Bounding an observable with 2-RDM conditions: one C–O π bond and two lone pairs of the molecule O=C1NO1

The molecule CHNO₂ (SMILES O=C1NO1, with its heavy atoms numbered from the left). Bond lengths in Å: O1–C 1.17. We keep 6 electrons in 6 localized RHF/6-31G orbitals, and freeze the other 24. Filled in the mean field: 1 = sp(O1), 2 = π(O1–C), 3 = p(O1). Empty: 4 = π*(O1–C), 5 = outer sp(O1), 6 = outer p(O1). Outer orbitals lie beyond the valence shells.

H = Σ h_pq E_pq + ½ Σ (pq|rs)(E_pq E_rs − δ_qr E_ps), where E_pq = a_p†a_q + b_p†b_q, and a and b annihilate up and down electrons. Our bounds are for this finite model, defined by these rounded integrals, with h_pq = h_qp, (pq|rs) = (qp|rs) = (rs|pq) and all others zero. Repulsion integrals under 8 were replaced by their mean field. All energies are in millihartree.
h11 = −4197, h22 = −3519, h33 = −3762, h44 = −2528, h55 = −2167, h66 = −2066, h12 = −1, h15 = 720, h16 = −223, h23 = −1, h24 = −715, h35 = 218, h36 = 689, h45 = 1, h46 = −2, h56 = 39
(11|11) = 882, (11|22) = 608, (11|33) = 699, (11|44) = 470, (11|55) = 707, (11|66) = 609, (22|22) = 606, (22|33) = 592, (22|44) = 521, (22|55) = 518, (22|66) = 508, (33|33) = 724, (33|44) = 477, (33|55) = 588, (33|66) = 606, (44|44) = 549, (44|55) = 411, (44|66) = 415, (55|55) = 632, (55|66) = 520, (66|66) = 571
(12|12) = 72, (13|13) = 99, (14|14) = 47, (15|15) = 145, (16|16) = 40, (23|23) = 28, (24|24) = 152, (25|25) = 21, (26|26) = 12, (34|34) = 13, (35|35) = 38, (36|36) = 121, (45|45) = 13, (56|56) = 58
(11|15) = −217, (11|16) = 65, (11|24) = 199, (11|35) = −48, (11|36) = −156, (11|56) = −33, (22|15) = −113, (22|16) = 34, (22|24) = 99, (22|35) = −36, (22|36) = −118, (33|15) = −149, (33|16) = 45, (33|24) = 144, (33|35) = −50, (33|36) = −162, (44|15) = −74, (44|16) = 23, (44|24) = −16, (44|35) = −26, (44|36) = −86, (55|13) = 39, (55|15) = −148, (55|16) = 42, (55|24) = 146, (55|35) = −33, (55|36) = −110, (55|56) = 8, (66|13) = −38, (66|15) = −111, (66|16) = 36, (66|24) = 120, (66|35) = −36, (66|36) = −113, (66|56) = −28
(12|14) = 55, (12|25) = −8, (12|45) = −13, (13|16) = −22, (13|35) = −13, (13|56) = 59, (14|25) = −9, (14|45) = −9, (15|16) = −35, (15|24) = −75, (15|35) = 37, (15|36) = 93, (15|56) = 10, (16|24) = 22, (16|35) = 17, (16|36) = −36, (23|34) = 15, (24|35) = −19, (24|36) = −61, (24|56) = −8, (25|45) = 14, (35|36) = 28

We want two-sided bounds on A = E42, the one-electron density matrix element between π(O1–C) and π*(O1–C), in the lowest singlet. Which conditions matter for it? The variational 2-RDM (two-electron reduced density matrix) lower bound, or bootstrap, is a semidefinite program. Its unknowns are the one- and two-body moments (expectation values), and it minimizes ⟨H⟩ under conditions that the true state meets. The moments that it finds, the minimizer, need not be those of any state. They can be taken real, and averaged over spin rotations. We start with the sum rules ⟨N⟩ = 6, ⟨E_pq N⟩ = 6⟨E_pq⟩ and ⟨S²⟩ = 0, and with ⟨O†O⟩ ≥ 0 for every O that removes two electrons (the P condition), adds two (Q) or moves one (G). To bound A, we minimize ⟨A⟩ or ⟨−A⟩ instead, with the ceiling ⟨H⟩ ≤ −13604.72, which is just above the energy of multireference CISD (up to two electrons moved from 222000 or 202200). We build several such CI states with the help of the exact eigenvector, and pick one with a small error. At each step we try further conditions, going on to larger ones, up to a limit, if none gains much. We shortlist them by their results, and from that list keep the cheapest that narrows the range at least half as much as the best. Tables also give the gain in the energy bound.

For orbital 1, say, α1 = a1†a1, β1 = b1†b1, α1′ = 1 − α1, n1 = E11, m1 = 2 − n1, S1 is its spin, and z1 and s1 project on zero and single occupation. A configuration lists the number of electrons in each orbital. We compare with a trial state, here the lowest singlet eigenvector, at −13605.125. Its main configurations, with their weights rounded down, are 222000 96.6%, 202200 1.9%, 121011 0.22%, 112110 0.21%, 211101 0.18%, 212100 0.18%. Numbers are computed in floating point unless they are called proved. Proved bounds are rounded outwards. Unproved energies and gains can be off by 1 in their last digit, as we round them so that they add up. Working uses the printed numbers, an expectation value given without working uses the unrounded moments, and a 0 may be a small number rounded.

The trial state has ⟨A⟩ = −0.0504. Adding λA to H, made Hermitian, would change its energy by λ⟨A⟩ − ½χλ² to second order, with χ = 1.25 per hartree. So actual states with a small extra energy g can shift ⟨A⟩ by about √(2χg). P, Q and G bound the energy by −13607.356, which is g = 2.636 below the ceiling, and that suggests a range of ±0.0812. Diagonalizing H + λA for all λ shows that actual singlet states within that g shift it by −0.0800 and +0.0825 at most.

Step 1. The range is −0.1321 to 0.0299, a width of 0.1620. We always look at the end that is further from the trial state's value. Here that is the lower end, the minimizer of ⟨A⟩. We show a few of the moments, rounded, in units of 10⁻⁴. We mostly pick ones that differ a lot from the trial state's, or that A or a test below depends on.
moment | meaning | trial state | minimizer
m2 | holes in π(O1–C) | 462 | 605
n4 | electrons in π*(O1–C) | 472 | 607
m2n4 | holes in π(O1–C) times electrons in π*(O1–C) | 859 | 1054
S2·S4 | spin correlation of π(O1–C) and π*(O1–C) | −46 | −117
E42 | an electron from π(O1–C) to π*(O1–C) | −504 | −1321
E42n4 | an electron from π(O1–C) to π*(O1–C), times electrons in π*(O1–C) | 92 | 241
E61E53 | electrons from sp(O1) to outer p(O1) and from p(O1) to outer sp(O1) | 231 | 138
Against the trial state, the minimizer changes the terms of H that move no electrons by +10.20. Among the others, it saves most on moving an electron from π(O1–C) to π*(O1–C) (−3.55), then two electrons from sp(O1) and p(O1) to outer sp(O1) and outer p(O1) (−1.15), then a pair from π(O1–C) to π*(O1–C) (−1.13).
With K = n4 + n5 + n6 electrons excited, ⟨K(K − 1)⟩/⟨K⟩ would be 1 for double excitations alone. It is 1.01 in the trial state and 1.17 in the minimizer, whose excitations come in larger bunches.

In the first two steps we search separately for broken equations ⟨[H, E_pq]⟩ = 0, and may reserve a numbered test for one of them, even if other kinds of test promise more. To find the other numbered tests, we scan thousands of simple inequalities at the minimizer, and pick a few that it breaks, favouring short ones with a large estimated gain. For contrast, we sometimes add one that it meets.

(1) An eigenstate's energy doesn't change to first order when π(O1–C) is rotated into π*(O1–C), so ⟨[H, E42]⟩ = 0. We write out the commutator's largest terms, with the moments as plain numbers, and add the others last.
⟨[H, E42]⟩ = ⟨744 E42 − 115 E42² − 276 E42n4 + 57.5 m2n4 − 99 m2 − 219 E42m2 + 198 z2 + …⟩ = 744(−0.1321) − 115(−0.2852) − 276(0.0241) + 57.5(0.1054) − 99(0.0605) − 219(0.0241) + 198(0.0226) + 9.88 ≈ −62.99, which is impossible.

Erdahl's T1 condition is ⟨O†O + OO†⟩ ≥ 0 for any sum O of products of three annihilators. The three-body terms cancel.
(2) This tests the amplitude for moving a pair from sp(O1) to π(O1–C) with the T1 operators u = a2b2a4, v = a2a4b4 and w = a1b1a4, writing (u,v) for ⟨u†v + vu†⟩.
(u,u) = ⟨α2β2α4 + α2′β2′α4′⟩ = ⟨α4 + α2′β2′ − α2′α4 − β2′α4⟩ = 303 + 226 − 303 − 224 = 2
(v,v) = ⟨α2α4β4 + α2′α4′β4′⟩ = ⟨α2′ − α2′α4 − α2′β4 + α4β4⟩ = 303 − 303 − 224 + 223 = −1, which is already impossible
(w,w) = ⟨α1β1α4 + α1′β1′α4′⟩ = ⟨α4 + α1′β1′ − α1′α4 − β1′α4⟩ = 303 + 36 − 20 − 23 = 296
(u,v) = ⟨b4†b2α2′ − b4†b2α4⟩ = 120 − 121 = −1
(u,w) = ⟨a2†b2†b1a1⟩ = 47
(v,w) = ⟨−a2†b4†b1a1⟩ = 28
For O = 9u + 8v − 2w, (O,O) = 81(2) + 64(−1) + 4(296) + 144(−1) − 36(47) − 32(28) = −1450, which is impossible. The trial state gives 362.

(3) X = α1′ + β2′ − β4 takes integer values, so X(X − 1) ≥ 0.
⟨½X(X − 1)⟩ = ⟨β4 + α1′β2′ − α1′β4 − β2′β4⟩ = 303 + 18 − 23 − 303 = −5, which is impossible. The trial state gives 1.2.

T2 is like T1, but for products of a creator followed by two annihilators. Braces limit O to some orbitals. Three sets in braces give the orbitals for each of O's three factors. Doublet or quartet limits O to that spin. We can ask that a few orbitals have a positive reduced density matrix, with only the electron numbers and spins that the other orbitals can complete. Its higher moments are new unknowns, shared with any other condition on those orbitals. A triangle inequality says that the probabilities of an occupation pattern on three spin orbitals and of its opposite have a nonnegative sum. The Brillouin conditions are ⟨[H, E_pq]⟩ = 0, which holds in any eigenstate.
A condition's cost is its number of Lagrange multipliers: one for an equation or inequality, and r(r + 1)/2 for each spin block with r rows, which makes 2034 for P, Q and G.
To search for good orbitals for a type of condition, we estimate the gains of many choices for the end that we look at, solve with up to three of the most promising, and list the best for that end. Other candidates may just take the orbitals of a numbered test. In all we solve with 18 conditions, and list 10. From a long list like this one we also drop some at random, but never the best of all for that end.
condition | cost | energy gain | least ⟨A⟩ | greatest ⟨A⟩ | width
(1) alone | 1 | 0.000 | −0.0809 | −0.0227 | 0.0582
(3) alone | 1 | 0.024 | −0.1316 | 0.0297 | 0.1613
(2) with any coefficients | 6 | 0.127 | −0.1289 | 0.0291 | 0.1580
Brillouin conditions | 15 | 0.000 | −0.0716 | −0.0340 | 0.0376
quartet T2 on {2,4,5} | 45 | 0.129 | −0.1301 | 0.0279 | 0.1580
density matrix of {1,2,4} | 105 | 0.412 | −0.1250 | 0.0237 | 0.1487
(2) for every choice of orbitals | 120 | 0.124 | −0.1290 | 0.0293 | 0.1583
doublet T1 on {1,2}{4,5}{1,2,4,5} | 136 | 0.318 | −0.1258 | 0.0264 | 0.1522
T1 on {1,2}{4,5}{1,2,4,5} | 146 | 0.318 | −0.1258 | 0.0264 | 0.1522
all triangle inequalities | 440 | 0.037 | −0.1315 | 0.0294 | 0.1609
The Brillouin conditions close 0% of the energy gap, but 77% of the range. We keep (1) alone.

Step 2. We look at the lower end, the minimizer of ⟨A⟩.
moment | meaning | trial state | minimizer
m2 | holes in π(O1–C) | 462 | 657
z1 | sp(O1) empty | 25 | 39
E42 | an electron from π(O1–C) to π*(O1–C) | −504 | −809
E51 | an electron from sp(O1) to outer sp(O1) | −22 | −298
E42² | a pair from π(O1–C) to π*(O1–C) | −2778 | −3268
⟨K(K − 1)⟩/⟨K⟩ is 1.26, against 1.01 in the trial state.

(4) An eigenstate's energy doesn't change to first order when sp(O1) is rotated into outer sp(O1), so ⟨[H, E51]⟩ = 0.
⟨[H, E51]⟩ = ⟨1855 E51 − 278 E42 + 218 m2 + 296 E63 − 139 n4 + 69 E51² − 53 E51E42 + …⟩ = 1855(−0.0298) − 278(−0.0809) + 218(0.0657) + 296(−0.0343) − 139(0.066) + 69(−0.0834) − 53(0.0933) + (−6.18) ≈ −54.67, which is impossible.

(5) W = 2 S1·S5 + S1·S3 vanishes unless sp(O1) has an unpaired electron. If only orbital 5 has one too, W ≥ −3/2, and if only 3 has, W ≥ −¾. If both have, W is ¾ in the quartet and −¾ ± ½√3 in the doublets. So, rounding down, W ≥ −(13/8) s1.
⟨(13/8) s1 + 2 S1·S5 + S1·S3⟩ = (13/8)(34) + 2(−28) + (−8) = −8.75, which is impossible. The trial state gives 12.8.

The stability condition is ⟨[O†, [H, O]]⟩ ≥ 0 for every combination O of the E_pq, which keeps N and S and so can't lower the energy.
We solve with 14 conditions, and list 9.
condition | cost | energy gain | least ⟨A⟩ | greatest ⟨A⟩ | width
(4) alone | 1 | 0.000 | −0.0761 | −0.0281 | 0.0480
Brillouin conditions | 15 | 0.000 | −0.0716 | −0.0340 | 0.0376
density matrix of {1,2,4} | 105 | 0.412 | −0.0777 | −0.0247 | 0.0530
density matrix of {1,3,5} | 105 | 0.153 | −0.0794 | −0.0232 | 0.0562
quartet T2 on {1,6}†{1,4,5,6}{3,4,5,6} | 210 | 0.231 | −0.0788 | −0.0233 | 0.0555
T1 on {1,2,4,5} | 220 | 0.476 | −0.0771 | −0.0248 | 0.0523
density matrices of {1,2,4}, {1,2,5} and {1,3,5} | 315 | 0.513 | −0.0766 | −0.0252 | 0.0514
all triangle inequalities | 440 | 0.037 | −0.0806 | −0.0229 | 0.0577
stability condition | 666 | 0.000 | −0.0809 | −0.0227 | 0.0582
We keep the Brillouin conditions.

Step 3. We look at the lower end, the minimizer of ⟨A⟩. The unit is now 10⁻⁵.
moment | meaning | trial state | minimizer
m2 | holes in π(O1–C) | 4617 | 7521
n4 | electrons in π*(O1–C) | 4716 | 7566
z1 | sp(O1) empty | 253 | 407
E42 | an electron from π(O1–C) to π*(O1–C) | −5037 | −7156
E42² | a pair from π(O1–C) to π*(O1–C) | −27780 | −35559
⟨K(K − 1)⟩/⟨K⟩ is 1.27, against 1.01 in the trial state.

(6) This tests the amplitude for moving two electrons from p(O1) and outer sp(O1) to sp(O1) and outer p(O1) with the T2 operators u = b1†a1a3, v = b5†a1a6 and w = b6†a1a5.
(u,u) = ⟨α1β1′α3 + α1′β1α3′⟩ = ⟨β1′ − α1′β1′ + α1′α3′ − β1′α3′⟩ = 543 − 407 + 159 − 208 = 87
(v,v) = ⟨α1β5′α6 + α1′β5α6′⟩ = ⟨α6 + α1′β5 − α1′α6 − β5α6⟩ = 488 + 327 − 148 − 167 = 500
(w,w) = ⟨α1α5β6′ + α1′α5′β6⟩ = ⟨α5 − α1′α5 + α1′β6 − α5β6⟩ = 529 − 491 + 191 − 167 = 62
(u,v) = ⟨−a6†b1†b5a3⟩ = −289
(u,w) = ⟨−a3†b6†b1a5⟩ = 87
(v,w) = ⟨−a6†b6†b5a5⟩ = −46
For O = 2u + v − w, (O,O) = 4(87) + 500 + 62 + 4(−289) − 4(87) − 2(−46) = −502, which is impossible. The trial state gives 206.

(7) The spin of outer sp(O1) can couple to sp(O1) only while that holds one electron, and S1·S5 is −¾ in a singlet and ¼ in a triplet. So S1·S5 ≥ −¾ s1.
⟨¾ s1 + S1·S5⟩ = ¾(273) + (−246) ≈ −41, which is impossible. The trial state gives 83.

T2′ extends T2 by letting each of its two squares add its own single annihilators, on any of the same orbitals, to O.
We solve with 10 conditions, and list 6.
condition | cost | energy gain | least ⟨A⟩ | greatest ⟨A⟩ | width
(7) for every choice of orbitals | 30 | 0.013 | −0.0714 | −0.0342 | 0.0372
T2 on {1,4}†{1,2}{2,4} | 126 | 0.145 | −0.0700 | −0.0341 | 0.0359
T2 on {1,5,6}†{1}{3,5,6} | 216 | 0.133 | −0.0702 | −0.0342 | 0.0360
T2′ on {1,2,4}†{1,2}{1,4} | 423 | 0.342 | −0.0690 | −0.0347 | 0.0343
all triangle inequalities | 440 | 0.037 | −0.0712 | −0.0343 | 0.0369
T1 on {1,2}{1,4,6}{2,4,5,6} | 480 | 0.669 | −0.0673 | −0.0356 | 0.0317
We keep T2′ on {1,2,4}†{1,2}{1,4}.

Step 4. We look at the lower end, the minimizer of ⟨A⟩. The unit is now 10⁻⁴.
moment | meaning | trial state | minimizer
m2 | holes in π(O1–C) | 462 | 735
n4 | electrons in π*(O1–C) | 472 | 753
m1n5 | holes in sp(O1) times electrons in outer sp(O1) | 124 | 149
E42 | an electron from π(O1–C) to π*(O1–C) | −504 | −690
E42² | a pair from π(O1–C) to π*(O1–C) | −2778 | −3526
⟨K(K − 1)⟩/⟨K⟩ is 1.22, against 1.01 in the trial state.

(8) This tests the amplitude for moving a pair from sp(O1) to π(O1–C) with the T1 operators u = a1b1a5, v = a1b1a6 and w = a2b2a5.
(u,u) = ⟨α1β1α5 + α1′β1′α5′⟩ = ⟨α5 + α1′β1′ − α1′α5 − β1′α5⟩ = 50 + 35 − 46 − 29 = 10
(v,v) = ⟨α1β1α6 + α1′β1′α6′⟩ = ⟨α6 + α1′β1′ − α1′α6 − β1′α6⟩ = 47 + 35 − 14 − 16 = 52
(w,w) = ⟨α2β2α5 + α2′β2′α5′⟩ = ⟨α5 + α2′β2′ − α2′α5 − β2′α5⟩ = 50 + 330 − 13 − 17 = 350
(u,v) = ⟨a6†a5 − a6†a5α1′ − a6†a5β1′⟩ = −1 − (−11) − (−4) = 14
(u,w) = ⟨a2†b2†b1a1⟩ = 65
(v,w) = 0
For O = 11u − 3v − 2w, (O,O) = 121(10) + 9(52) + 4(350) − 66(14) − 44(65) + 12(0) = −706, which is impossible. The trial state gives 355.

Three-positivity is ⟨O†O⟩ ≥ 0 for every O with terms of degree one and three, with the three-body moments as new unknowns.
We solve with 22 conditions, and list 9.
condition | cost | energy gain | least ⟨A⟩ | greatest ⟨A⟩ | width
T1 on {1,2}{1,2}{5,6} | 39 | 0.036 | −0.0687 | −0.0348 | 0.0339
T1 on {1,2,5,6} | 220 | 0.084 | −0.0686 | −0.0350 | 0.0336
T2′ on {1,3,6} | 606 | 0.051 | −0.0686 | −0.0348 | 0.0338
doublet T1 on {1,3,4}{1,3,4}{2,3,4,5,6} | 630 | 0.580 | −0.0658 | −0.0362 | 0.0296
T1 on {1,3,4}{1,3,4}{2,3,4,5,6} | 685 | 0.669 | −0.0653 | −0.0365 | 0.0288
T1 on {1,2,4,5,6} | 875 | 0.618 | −0.0657 | −0.0368 | 0.0289
three-positivity on {1,4,5} | 1094 | 0.020 | −0.0685 | −0.0347 | 0.0338
quartet T2 on {1,2,4,5}†{1,3,4,5,6}{2,3,4,5,6} | 1830 | 0.980 | −0.0639 | −0.0382 | 0.0257
T1 on {1,3,5}{1,2,3,4}{2,3,4,5,6} | 1901 | 1.005 | −0.0638 | −0.0384 | 0.0254
We keep doublet T1 on {1,3,4}{1,3,4}{2,3,4,5,6}.

Step 5. We look at the lower end, the minimizer of ⟨A⟩. The unit is now 10⁻⁵.
moment | meaning | trial state | minimizer
m2 | holes in π(O1–C) | 4617 | 6908
n4 | electrons in π*(O1–C) | 4716 | 7162
z1 | sp(O1) empty | 253 | 336
E42 | an electron from π(O1–C) to π*(O1–C) | −5037 | −6578
E42² | a pair from π(O1–C) to π*(O1–C) | −27780 | −34235
⟨K(K − 1)⟩/⟨K⟩ is 1.17, against 1.01 in the trial state.

(9) The spin of outer p(O1) can't pair fully with p(O1) and outer sp(O1) at once. They have spin j ≤ 1, and its product with a spin ½ is at least −(j + 1)/2. So S6·(S3 + S5) ≥ −s6.
⟨s6 + S3·S6 + S5·S6⟩ = 415 + (−275) + (−110) = 30, so it holds. The trial state gives 90.

(10) This tests the amplitude for moving an electron from outer sp(O1) to outer p(O1) with the T2 operators u = b1†a1a5, v = b1†a1a6 and w = b6†a5a6.
(u,u) = ⟨α1β1′α5 + α1′β1α5′⟩ = ⟨α1′ − α1′β1′ − α1′α5 + β1′α5⟩ = 546 − 336 − 435 + 239 = 14
(v,v) = ⟨α1β1′α6 + α1′β1α6′⟩ = ⟨α1′ − α1′β1′ − α1′α6 + β1′α6⟩ = 546 − 336 − 113 + 153 = 250
(w,w) = ⟨α5α6β6′ + α5′α6′β6⟩ = ⟨β6 + α5α6 − α5β6 − α6β6⟩ = 449 + 36 − 110 − 241 = 134
(u,v) = ⟨−a6†a5α1′ + a6†a5β1′⟩ = −(−107) + (−24) = 83
(u,w) = ⟨a1†b6†b1a6⟩ = −40
(v,w) = ⟨−a1†b6†b1a5⟩ = 83
For O = 2u − v + w, (O,O) = 4(14) + 250 + 134 − 4(83) + 4(−40) − 2(83) = −218, which is impossible. The trial state gives 145.

We solve with 22 conditions, and list 10.
condition | cost | energy gain | least ⟨A⟩ | greatest ⟨A⟩ | width
density matrix of {3,5,6} | 105 | 0.045 | −0.0655 | −0.0363 | 0.0292
(10) for every choice of orbitals | 120 | 0.032 | −0.0655 | −0.0362 | 0.0293
quartet T1 | 210 | 0.099 | −0.0653 | −0.0366 | 0.0287
density matrices of {1,2,5}, {1,3,5}, {1,3,6} and {1,5,6} | 420 | 0.181 | −0.0648 | −0.0369 | 0.0279
T2 on {1,5,6} | 423 | 0.039 | −0.0654 | −0.0362 | 0.0292
density matrices of {1,2,4,5} and {1,2,5,6} | 1720 | 0.606 | −0.0627 | −0.0391 | 0.0236
all of T1 | 2695 | 0.624 | −0.0623 | −0.0391 | 0.0232
T2′ on {2,4}†{1,2,4,6}{2,3,4,5} | 2697 | 0.257 | −0.0641 | −0.0371 | 0.0270
quartet T2 on {1,2,3,4,5}†{1,3,4,5,6}{2,3,4,5,6} | 2850 | 0.584 | −0.0627 | −0.0389 | 0.0238
T2′ on {1,2,4,5,6} | 10455 | 0.504 | −0.0631 | −0.0384 | 0.0247
We keep the density matrices of {1,2,4,5} and {1,2,5,6}.

Step 6. We look at the lower end, the minimizer of ⟨A⟩.
moment | meaning | trial state | minimizer
m2 | holes in π(O1–C) | 4617 | 6408
n4 | electrons in π*(O1–C) | 4716 | 6591
z2 | π(O1–C) empty | 1993 | 2845
E42 | an electron from π(O1–C) to π*(O1–C) | −5037 | −6269
E42² | a pair from π(O1–C) to π*(O1–C) | −27780 | −32997

(11) This tests the amplitude for moving an electron from π(O1–C) to π*(O1–C) with the T2 operators u = b2†a2a4, v = b6†a2a6 and w = b1†a1a4.
(u,u) = ⟨α2β2′α4 + α2′β2α4′⟩ = ⟨α2′ − α2′β2′ − α2′α4 + β2′α4⟩ = 3204 − 2845 − 3195 + 2845 = 9
(v,v) = ⟨α2α6β6′ + α2′α6′β6⟩ = ⟨α6 − α2′α6 + α2′β6 − α6β6⟩ = 453 − 124 + 114 − 224 = 219
(w,w) = ⟨α1β1′α4 + α1′β1α4′⟩ = ⟨α1′ − α1′β1′ − α1′α4 + β1′α4⟩ = 546 − 294 − 143 + 169 = 278
(u,v) = ⟨−a4†b6†b2a6⟩ = −62
(u,w) = ⟨−a1†b2†b1a2⟩ = −35
(v,w) = 0
For O = 9u + 2v + w, (O,O) = 81(9) + 4(219) + 278 + 36(−62) + 18(−35) + 4(0) = −979, which is impossible. The trial state gives 1256.

We solve with 15 conditions, and list 10.
condition | cost | energy gain | least ⟨A⟩ | greatest ⟨A⟩ | width
quartet T2 on {1,3,5,6} | 300 | 0.049 | −0.0624 | −0.0393 | 0.0231
density matrices of {1,3,6}, {2,3,4}, {2,4,6} and {3,5,6} | 420 | 0.106 | −0.0620 | −0.0396 | 0.0224
all triangle inequalities | 440 | 0.000 | −0.0627 | −0.0391 | 0.0236
density matrix of {1,3,5,6} | 860 | 0.261 | −0.0611 | −0.0405 | 0.0206
density matrix of {1,2,4,6} | 860 | 0.122 | −0.0618 | −0.0396 | 0.0222
T2 on {2,3,4}†{2,4,6}{3,4,5} | 1626 | 0.045 | −0.0623 | −0.0392 | 0.0231
all of T1 | 2695 | 0.176 | −0.0615 | −0.0400 | 0.0215
quartet T2 | 4095 | 0.202 | −0.0614 | −0.0401 | 0.0213
T2 on {2,3,4,6}†{2,3,4}{2,3,4,5,6} | 4236 | 0.065 | −0.0622 | −0.0393 | 0.0229
T2′ on {2,3,4,5,6} | 10455 | 0.098 | −0.0620 | −0.0395 | 0.0225
We keep the density matrix of {1,3,5,6}.

For comparison, we add whole conditions to P, Q and G in place of ours.
condition | cost | energy gap | width | width with the Brillouin conditions too
all of T1 | 2695 | 0.689 | 0.1045 | 0.0233
all of T2′ | 30201 | 0.063 | 0.0685 | 0.0152

For the conditions that we kept, the Lagrange multipliers write A and −A as constants plus terms with nonnegative expectation values (sum-of-squares certificates, too long to print). Rounding them and the trial state, checking in exact arithmetic and rounding the result outwards proves −0.0612 ≤ ⟨A⟩ ≤ −0.0405.